Quantum free energy of a three-particle Fermi–Pasta–Ulam chain at T = 1

With ħ and Boltzmann's constant 1, H = (p_x² + p_y² + p_z²)/2 + V on the whole of space, and V = x² − xy + y² − yz + z² + 2x⁴ + 2(x − y)⁴ + 2(y − z)⁴ + 2z⁴. Bound F = −T ln Z, where Z = tr e^(−H/T).

Bounds are rounded outwards (lower ones down, upper ones up), and the gaps between them come from the printed numbers, unless stated otherwise.

Expanded, V = 4x⁴ − 8x³y + 12x²y² − 8xy³ + 4y⁴ − 8y³z + 12y²z² − 8yz³ + 4z⁴ + x² − xy + y² − yz + z².

Take a Gaussian state centred at 0 with covariances [1/5, 1/10, 1/20; 1/10, 1/4, 1/10; 1/20, 1/10, 1/5] in position and [9/5, −2/5, 0; −2/5, 9/5, −2/5; 0, −2/5, 9/5] in momentum. By Wick, ⟨x⁴⟩ = 3/25, ⟨x³y⟩ = 3/50, ⟨x²y²⟩ = 7/100, ⟨xy³⟩ = 3/40, ⟨y⁴⟩ = 3/16, ⟨y³z⟩ = 3/40, ⟨y²z²⟩ = 7/100, ⟨yz³⟩ = 3/50, ⟨z⁴⟩ = 3/25, ⟨x²⟩ = 1/5, ⟨xy⟩ = 1/10, ⟨y²⟩ = 1/4, ⟨yz⟩ = 1/10 and ⟨z²⟩ = 1/5, so ⟨H⟩ = 27/10 + 12/25 − 12/25 + 21/25 − 3/5 + 3/4 − 3/5 + 21/25 − 12/25 + 12/25 + 1/5 − 1/10 + 1/4 − 1/10 + 1/5 = 219/50. The covariances' product has eigenvalues (n + ½)² = (37 − 8√2)/100, 27/100, (37 + 8√2)/100, and those Bose occupations give the entropy S = Σ[(n + 1)ln(n + 1) − n ln n] ≈ 0.66957. Any state has ⟨H⟩ − TS ≥ F (Gibbs–Bogoliubov), so F ≤ 3.7105.

Oscillator states |n,m,l⟩ of frequencies 7/2, 4 and 7/2 have ⟨H⟩ = (24/49)n² + (6/7)nm + (3/8)m² + (6/7)ml + (24/49)l² + (579/196)n + (195/56)m + (579/196)l + 3345/784, whose lowest values are 4.267, 7.710, 7.710, 8.124, 11.154, 12.134, 12.134. By Peierls's inequality their Boltzmann factors sum to at most Z, so all those with n, m, l ≤ 9 together give F ≤ 4.1826.

From below, V = (11/3)x² − (11/3)xy + (11/3)y² − (11/3)yz + (11/3)z² − 8/9 + P with P = 2(x² − 1/3)² + 2(x² − 2xy + y² − 1/3)² + 2(y² − 2yz + z² − 1/3)² + 2(z² − 1/3)² ≥ 0. Dropping P lowers every level, and leaves a harmonic well with floor −8/9, Hessian [22/3, −11/3, 0; −11/3, 22/3, −11/3; 0, −11/3, 22/3] and ω² = (22 − 11√2)/3, 22/3, (22 + 11√2)/3. The floor plus Σ T ln(2 sinh(ω/2T)), about −0.8889 + 0.4702 + 1.2850 + 1.7396, gives F ≥ 2.6059.

Another split, picked for its gap in a larger basis, is V = 9x² − 9xy + 9y² − 9yz + 9z² − 8 + P with P = 2(x² − 1)² + 2(x² − 2xy + y² − 1)² + 2(y² − 2yz + z² − 1)² + 2(z² − 1)². Now keep P, and let Π project on the harmonic well's states of few quanta. The levels of ΠHΠ bound F from above. Replacing P by the smaller PΠ(ΠPΠ)⁻¹ΠP (Bazley–Fox) bounds it from below, and changes only finitely many harmonic levels, so the rest sum exactly. Gaps are relative to the estimated mean energy above V's minimum, Δ ≈ 4.39.
quanta | states | F ≥ | F ≤ | gap/Δ | time
1 | 4 | 2.041 | 3.852 | 41% | <0.01 s
2 | 10 | 3.281 | 3.700 | 9.5% | <0.01 s
3 | 20 | 3.586 | 3.676 | 2.1% | 0.01 s
4 | 35 | 3.634 | 3.655 | 0.48% | 0.02 s
6 | 84 | 3.6440 | 3.6455 | 0.034% | 0.07 s
8 | 165 | 3.64452 | 3.64472 | 0.0046% | 0.2 s
11 | 364 | 3.6445757 | 3.6445835 | 0.00018% | 1 s
14 | 680 | 3.6445776 | 3.6445783 | 1.6×10⁻⁵% | 4 s
With 35 states the first levels lie in [3.877, 3.880], [5.58, 5.64], [7.17, 7.26], [7.46, 7.55], [8.36, 8.47], [8.96, 9.42], [9.30, 9.71]. With the first split, 84 states would leave an unrounded gap of 0.27% of Δ. That split's harmonic bound beats the first row's lower bound.

These are the bounds on F over a range of temperatures, with each simple method's parameters chosen anew.
T | harmonic: F ≥ | 680 states | Gaussian: F ≤ | Peierls: F ≤
2 | 0.765 | [2.291, 2.292] | 2.428 | 3.269
1 | 2.605 | [3.644, 3.645] | 3.711 | 4.183
1/2 | 2.972 | [3.861, 3.862] | 3.909 | 4.266
1/4 | 3.013 | [3.878, 3.879] | 3.924 | 4.267